Density-matrix bounds for CaBr as its bond stretches, (7e, 7o)

The bond length is set to r = 2.2, 2.59, 3.1, 3.8, 4.4, 5.2 and 6.5 Å. At each point H is the Coulomb Hamiltonian of 7 electrons in the 7 natural orbitals of a ²A₁ CASSCF/cc-pVDZ solution, with 24 inner orbitals (13 a₁, 1 a₂, 5 b₁, 5 b₂) kept full. This finite model is defined by its integrals in double precision, and its lower bounds say nothing about the continuum.

Orbitals at 2.59 Å (C2v labels; main atomic weights; outer means beyond the valence shells):
1 (b₁), 2 (b₂): Br 4pπ
3 (a₁): Br 4pσ
4 (a₁): σ on Ca; Ca 4s 81%, Ca 4p 15%
5 (a₁): outer Br dσ
6 (b₁), 7 (b₂): outer Br dπ

E(r) is H's lowest doublet eigenvalue, in millihartree (mEh) from −3249.238 hartree. The correlation energy will mean its depth below Φ, the high-spin determinant of these orbitals with most weight in that state. How do the lower bounds hold up along this path, and what do they prove about its shape?

Energy bounds are rounded outwards (lower ones down, upper ones up). The gaps and percentages that follow come from the printed numbers.

⟨H⟩ is linear in the one- and two-electron density matrices (the moments), so its minimum under conditions that every state obeys is a lower bound, here certified in interval arithmetic. The minimizing moments are called the optimum. With annihilators a, occupations n = a†a and their total N, ⟨B†B⟩ ≥ 0 for any linear combination B of monomials aa (D), a†a† (Q) or a†a (G). For aaa (T1) or a†aa (T2), the three-electron terms cancel in ⟨B†B + BB†⟩ ≥ 0. With S_z = S = 1/2, the sum rules are ⟨X(N↑ − 4)⟩ = ⟨X(N↓ − 3)⟩ = ⟨XS₊⟩ = 0 for X = 1 or a†a.

Full CI gives the trial state Ψ (²A₁), which is numerically exact, so the gaps below are the lower bounds' own slack.
r | natural occupations | weight of Φ | correlation energy | E ≤
2.2 Å | 1.99 1.99 1.98 1.00 0.02 0.02 0.01 | 0.98 | 40.8 | 15.131
2.59 Å | 1.99 1.99 1.98 1.00 0.02 0.01 0.01 | 0.98 | 39.9 | −39.763
3.1 Å | 1.99 1.99 1.98 1.00 0.02 0.01 0.01 | 0.98 | 39.3 | −25.740
3.8 Å | 1.99 1.99 1.98 1.00 0.02 0.01 0.01 | 0.98 | 38.2 | 18.473
4.4 Å | 1.99 1.99 1.98 1.00 0.01 0.01 0.01 | 0.98 | 37.2 | 50.747
5.2 Å | 1.99 1.99 1.98 1.00 0.01 0.01 0.01 | 0.98 | 36.5 | 81.421
6.5 Å | 1.99 1.99 1.98 1.00 0.01 0.01 0.01 | 0.98 | 36.9 | 111.912

Lower bounds, with each gap as a share of the correlation energy:
r | DQ | DQG | DQG+T1 | DQG+T1+T2
2.2 Å | −154.5 (416%) | 11.97 (7.7%) | 14.598 (1.3%) | 15.089 (0.10%)
2.59 Å | −206.3 (417%) | −43.03 (8.2%) | −40.345 (1.5%) | −39.805 (0.11%)
3.1 Å | −190.1 (418%) | −29.08 (8.5%) | −26.395 (1.7%) | −25.783 (0.11%)
3.8 Å | −140.3 (416%) | 15.17 (8.6%) | 17.746 (1.9%) | 18.434 (0.10%)
4.4 Å | −103.1 (414%) | 47.47 (8.8%) | 49.946 (2.2%) | 50.711 (0.097%)
5.2 Å | −69.0 (412%) | 78.05 (9.2%) | 80.501 (2.5%) | 81.389 (0.088%)
6.5 Å | −39.3 (410%) | 108.09 (10%) | 110.726 (3.2%) | 111.882 (0.081%)
mean seconds | 0.1 | 0.2 | 0.4 | 2.4

Next is the DQG optimum, uncertified. An eigenvalue is the least value of a condition's mean square over B with coefficients of norm 1 (– if above −10⁻⁵).
r | DQG gap | largest difference from Ψ's occupations | T1 eigenvalue | T2 eigenvalue | gap closed by T1
2.2 Å | 3.161 | 0.0035 | −0.0038 | −0.0059 | 83%
2.59 Å | 3.267 | 0.0036 | −0.0038 | −0.0056 | 82%
3.1 Å | 3.34 | 0.0037 | −0.0040 | −0.0055 | 80%
3.8 Å | 3.303 | 0.0035 | −0.0036 | −0.0051 | 78%
4.4 Å | 3.277 | 0.0035 | −0.0034 | −0.0047 | 76%
5.2 Å | 3.371 | 0.0051 | −0.0032 | −0.0043 | 73%
6.5 Å | 3.822 | 0.013 | −0.0031 | −0.0048 | 69%

At 2.59 Å, Ψ has the leading weights |2221000⟩ 0.978, |1211110⟩ 0.0041, |2111101⟩ 0.0041 (digits are occupations of that point's natural orbitals, in order). The DQG optimum violates T2, for example on orbitals 1 [Br 4pπ], 3 [Br 4pσ], 5 [outer Br dσ] and 6 [outer Br dπ]. Take B₁ = a†₆↑a₆↓a₃↓ and B₂ = a†₅↑a₆↓a₁↓ (braces are anticommutators).
rounded mean of | Ψ | DQG
{B₁†, B₁} = n₃↓(1−n₆↑)n₆↓ + (1−n₃↓)n₆↑(1−n₆↓) = n₆↑ − n₃↓n₆↑ + n₃↓n₆↓ − n₆↑n₆↓ | 0.0029 | 0.0017
{B₂†, B₂} = n₁↓(1−n₅↑)n₆↓ + (1−n₁↓)n₅↑(1−n₆↓) | 0.0024 | −0.0003
{B₁†, B₂} = −[n₆↓ + (1−n₆↓)]a†₃↓a†₅↑a₆↑a₁↓ = −a†₃↓a†₅↑a₆↑a₁↓ | −0.0017 | −0.0026
The last column's −0.0003 for B₂ is already impossible, and the cross term makes it worse. For B = B₁ + B₂, ⟨B†B + BB†⟩ = 0.0017 − 0.0003 − 2×0.0026 = −0.0038, against 0.0019 in Ψ. Alone, this 2×2 block gives E ≥ −42.86, closing 5.2% of the gap.

That optimum also violates T1, for example on orbitals 1 [Br 4pπ], 3 [Br 4pσ], 5 [outer Br dσ] and 6 [outer Br dπ]. Take B₁ = a₆↑a₅↓a₁↓ and B₂ = a₅↓a₅↑a₃↓.
rounded mean of | Ψ | DQG
{B₁†, B₁} = n₁↓n₅↓n₆↑ + (1−n₁↓)(1−n₅↓)(1−n₆↑) = 1 − n₁↓ − n₅↓ − n₆↑ + n₁↓n₅↓ + n₁↓n₆↑ + n₅↓n₆↑ | 0.0028 | 0.0023
{B₂†, B₂} = n₃↓n₅↑n₅↓ + (1−n₃↓)(1−n₅↑)(1−n₅↓) | 0.0046 | −0.0004
{B₁†, B₂} = −[n₅↓ + (1−n₅↓)]a†₁↓a†₆↑a₅↑a₃↓ = −a†₁↓a†₆↑a₅↑a₃↓ | −0.0017 | −0.0026
The last column's −0.0004 for B₂ is already impossible, and the cross term makes it worse. For B = B₁ + B₂, ⟨B†B + BB†⟩ = 0.0023 − 0.0004 − 2×0.0026 = −0.0033, against 0.0040 in Ψ. Alone, this 2×2 block gives E ≥ −42.93, closing 3.1% of the gap.

At 6.5 Å, where the DQG gap is largest in mEh, Ψ has the leading weights |2221000⟩ 0.982, |1211110⟩ 0.0034, |2111101⟩ 0.0034. The DQG optimum violates T2, for example on orbitals 1 [Br 4pπ], 3 [Br 4pσ], 5 [outer Br dσ] and 6 [outer Br dπ]. Take B₁ = a†₆↑a₆↓a₃↓ and B₂ = a†₅↑a₆↓a₁↓.
rounded mean of | Ψ | DQG
{B₁†, B₁} = n₃↓(1−n₆↑)n₆↓ + (1−n₃↓)n₆↑(1−n₆↓) = n₆↑ − n₃↓n₆↑ + n₃↓n₆↓ − n₆↑n₆↓ | 0.0023 | 0.0005
{B₂†, B₂} = n₁↓(1−n₅↑)n₆↓ + (1−n₁↓)n₅↑(1−n₆↓) | 0.0019 | −0.0002
{B₁†, B₂} = −[n₆↓ + (1−n₆↓)]a†₃↓a†₅↑a₆↑a₁↓ = −a†₃↓a†₅↑a₆↑a₁↓ | −0.0014 | −0.0017
The last column's −0.0002 for B₂ is already impossible, and the cross term makes it worse. For B = B₁ + B₂, ⟨B†B + BB†⟩ = 0.0005 − 0.0002 − 2×0.0017 = −0.0031, against 0.0014 in Ψ. Alone, this 2×2 block gives E ≥ 108.23, closing 3.7% of the gap.

That optimum also violates T1, for example on orbitals 1 [Br 4pπ], 3 [Br 4pσ], 4 [Ca 4sσ], 5 [outer Br dσ] and 6 [outer Br dπ]. Take B₁ = a₅↑a₄↓a₃↓ and B₂ = a₆↑a₄↓a₁↓.
rounded mean of | Ψ | DQG
{B₁†, B₁} = n₃↓n₄↓n₅↑ + (1−n₃↓)(1−n₄↓)(1−n₅↑) = 1 − n₃↓ − n₄↓ − n₅↑ + n₃↓n₄↓ + n₃↓n₅↑ + n₄↓n₅↑ | 0.0065 | 0.0007
{B₂†, B₂} = n₁↓n₄↓n₆↑ + (1−n₁↓)(1−n₄↓)(1−n₆↑) | 0.0029 | −0.0005
{B₁†, B₂} = [n₄↓ + (1−n₄↓)]a†₃↓a†₅↑a₆↑a₁↓ = a†₃↓a†₅↑a₆↑a₁↓ | 0.0014 | 0.0017
The last column's −0.0005 for B₂ is already impossible, and the cross term makes it worse. For B = B₁ − B₂, ⟨B†B + BB†⟩ = 0.0007 − 0.0005 − 2×0.0017 = −0.0032, against 0.0066 in Ψ. Alone, this 2×2 block gives E ≥ 108.11, closing 0.5% of the gap.

One point's lower bound and another's upper bound enclose E(6.5 Å) − E(2.59 Å), which the trial energies put at 151.675.
conditions | at least | at most | width over that
DQG | 108.09 − (−39.763) = 147.853 | 111.912 − (−43.03) = 154.942 | 4.7%
DQG+T1 | 110.726 − (−39.763) = 150.489 | 111.912 − (−40.345) = 152.257 | 1.2%
DQG+T1+T2 | 111.882 − (−39.763) = 151.645 | 111.912 − (−39.805) = 151.717 | 0.047%
DQG proves that 2.59 Å is the lowest of these points in this orbital space, whereas DQ cannot rule out 2.2 Å, 3.1 Å, 3.8 Å, 4.4 Å or 5.2 Å.